Order of two Bloch levels at Γ in an orthorhombic lattice with space group Pmm2

A particle in the infinite continuum has H = −∇² + V, with

V = −0.5 C₁ − 0.6 C₂ − 0.5 C₃ + 0.8 C₄
C₁ = cos x
C₂ = sin z
C₃ = cos x cos y
C₄ = cos x cos z

The coordinates are the phases bᵢ·r of the cell's reciprocal basis, so ∇² = ∂x² + 1.5∂y² + 2∂z², with energies in units of ħ²b₁²/2m. Reciprocal vectors G = (h, j, l) have integer entries, and |G|² = h² + 1.5j² + 2l².

At Bloch vector k = (0, 0, 0), sector A is odd under (x, y, z) → (−x, −y, z) and (−x, y, z). Sector B is even under (−x, y, z) and (−x, −y, z). Bound their lowest levels, E_A and E_B, and Δ = E_B − E_A.

Bounds are rounded outwards (lower ones down, upper ones up). Percentages, and bounds on Δ for this V, come from the printed numbers.

Term by term V ≥ −(0.5×1 + 0.6×1 + 0.5×1 + 0.8×1) = −2.4, and subdividing the cell proves V ≥ v = −2.01.

Sector A has symmetrized waves of kinetic energy 1, 2.5, 3, …, of which nine are needed.

function | kinetic energy t | mean square
f₁ = sin x | 1 | 1/2
f₂ = sin x sin z | 3 | 1/4
f₃ = sin 2x | 4 | 1/2
f₄ = sin 2x cos y | 5.5 | 1/4
f₅ = sin 2x sin z | 6 | 1/4
f₆ = sin 2x cos z | 6 | 1/4
f₇ = sin 2x cos y sin z | 7.5 | 1/8
f₈ = sin x cos 2z | 9 | 1/4
f₉ = sin 2x sin 2z | 12 | 1/4

C₁f₁ = (1/2) f₃
C₂f₁ = f₂
C₃f₁ = (1/2) f₄
C₄f₁ = (1/2) f₆
Vf₁ = −0.6 f₂ − 0.25 f₃ − 0.25 f₄ + 0.4 f₆
C₁f₂ = (1/2) f₅
C₂f₂ = (1/2) f₁ − (1/2) f₈
C₃f₂ = (1/2) f₇
C₄f₂ = (1/4) f₉
Vf₂ = −0.3 f₁ − 0.25 f₅ − 0.25 f₇ + 0.3 f₈ + 0.2 f₉

So f₁ has energy θ = 1, and squared couplings (after normalization) w₂ = 0.6²/2 = 0.18, w₃ = 0.25² = 0.0625, w₄ = 0.25²/2 = 0.03125 and w₆ = 0.4²/2 = 0.08. Orthogonal to f₁ and f₂, H ≥ t + v ≥ 2.5 − 2.01 = 0.49. So E = 0.489 is a lower bound if the Schur complement of H − E on f₁ and f₂ is nonnegative. Each other function lowers that by at most the product of its couplings over t + v − E, which leaves 1/2 × [[a, b], [b, c]], with
a = 0.511 − 0.0625/1.501 − 0.03125/3.001 − 0.08/3.501 ≥ 0.436
c = 1.2555 − 0.03125/3.501 − 0.015625/5.001 − 0.045/6.501 − 0.02/9.501 ≥ 1.2344
b = −0.3
As a > 0 and ac ≥ b², E_A ≥ 0.489. From above, f₁ + u f₂ has energy (1 − 0.6 u + 1.5 u²)/(1 + 0.5 u²), and u = 0.29 gives E_A ≤ 0.914.

Sector B starts at t = 0, 1, 1.5, …, of which eleven are needed.

function | t | mean square
g₁ = 1 | 0 | 1
g₂ = cos x | 1 | 1/2
g₃ = cos y | 1.5 | 1/2
g₄ = cos z | 2 | 1/2
g₅ = sin z | 2 | 1/2
g₆ = cos x cos y | 2.5 | 1/4
g₇ = cos x cos z | 3 | 1/4
g₈ = cos x sin z | 3 | 1/4
g₉ = cos 2x | 4 | 1/2
g₁₀ = cos 2x cos y | 5.5 | 1/4
g₁₁ = cos 2x cos z | 6 | 1/4

C₁g₁ = g₂
C₂g₁ = g₅
C₃g₁ = g₆
C₄g₁ = g₇
Vg₁ = −0.5 g₂ − 0.6 g₅ − 0.5 g₆ + 0.8 g₇
C₁g₂ = (1/2) g₁ + (1/2) g₉
C₂g₂ = g₈
C₃g₂ = (1/2) g₃ + (1/2) g₁₀
C₄g₂ = (1/2) g₄ + (1/2) g₁₁
Vg₂ = −0.25 g₁ − 0.25 g₃ + 0.4 g₄ − 0.6 g₈ − 0.25 g₉ − 0.25 g₁₀ + 0.4 g₁₁

Here θ = 0, and w₂ = 0.5²/2 = 0.125, w₅ = 0.6²/2 = 0.18, w₆ = 0.5²/4 = 0.0625 and w₇ = 0.8²/4 = 0.16. Keeping g₁ and g₂, with E = −0.63 below 1.5 − 2.01:
a = 0.63 − 0.18/0.62 − 0.0625/1.12 − 0.16/1.62 ≥ 0.185
c = 0.815 − 0.03125/0.12 − 0.08/0.62 − 0.09/1.62 − 0.03125/2.62 − 0.015625/4.12 − 0.04/4.62 ≥ 0.345
b = −0.25
As a > 0 and ac ≥ b², E_B ≥ −0.63. From above, g₁ + u g₂ has energy (−0.5 u + 0.5 u²)/(1 + 0.5 u²), and u = 0.45 gives E_B ≤ −0.11.

So far −1.544 ≤ Δ ≤ −0.599, which already puts B lower. Now let P project on a sector's n functions of least kinetic energy, listed above or not. Ritz's upper bound ignores the rest. Schur's lower bound keeps the couplings to them, but lowers V to −2.01 among them. Aronszajn's lowers W = V + 2.01 ≥ 0 to WP(PWP)⁻¹PW, and also bounds the second level, which Temple's inequality needs.

sector | n | Ritz (upper) | Schur | Aronszajn | Temple | (upper − best lower)/splitting | time
A | 1 | 1.00 | 0.48 | 0.48 | no bound | 45% | 5 ms
A | 4 | 0.914 | 0.819 | 0.828 | 0.744 | 7.4% | 4 ms
A | 10 | 0.8706 | 0.8686 | 0.8686 | 0.8620 | 0.17% | 5 ms
A | 22 | 0.86958 | 0.86898 | 0.86899 | 0.86599 | 0.051% | 6 ms
A | 49 | 0.8690892 | 0.8690878 | 0.8690878 | 0.8690731 | 0.00012% | 8 ms
B | 1 | 0.00 | −1.16 | −1.08 | no bound | 93% | 5 ms
B | 3 | −0.11 | −0.60 | −0.52 | −12.07 | 35% | 11 ms
B | 8 | −0.278 | −0.302 | −0.298 | −0.343 | 1.7% | 11 ms
B | 18 | −0.2903 | −0.2926 | −0.2926 | −0.3048 | 0.20% | 6 ms
B | 41 | −0.292142 | −0.292162 | −0.292161 | −0.292362 | 0.0016% | 9 ms

Hence −1.1612502 ≤ Δ ≤ −1.1612298, and B is lower. Among all the levels at this k (uncertified), E_A is band 3 and E_B is band 1.

First-order perturbation theory gives Δ = −1. Second order gives 1 − 0.18/2 − 0.0625/3 − 0.03125/4.5 − 0.08/5 ≈ 0.86622 for A, which is provably too low, by about 0.25% of |Δ|. For B it gives 0 − 0.125/1 − 0.18/2 − 0.0625/2.5 − 0.16/3 ≈ −0.29333, which is provably too low, by about 0.10% of |Δ|.

With λV in place of V, the two unrounded second-order sums predict Δ ≈ −1 − 0.1596 λ².

λ | predicted | certified Δ
−1 | −1.16 | [−1.17, −1.16]
0.25 | −1.01 | [−1.01, −1.00]
0.5 | −1.04 | [−1.05, −1.04]
1 | −1.16 | [−1.17, −1.16]
2 | −1.64 | [−1.61, −1.60]
4 | −3.55 | [−2.69, −2.68]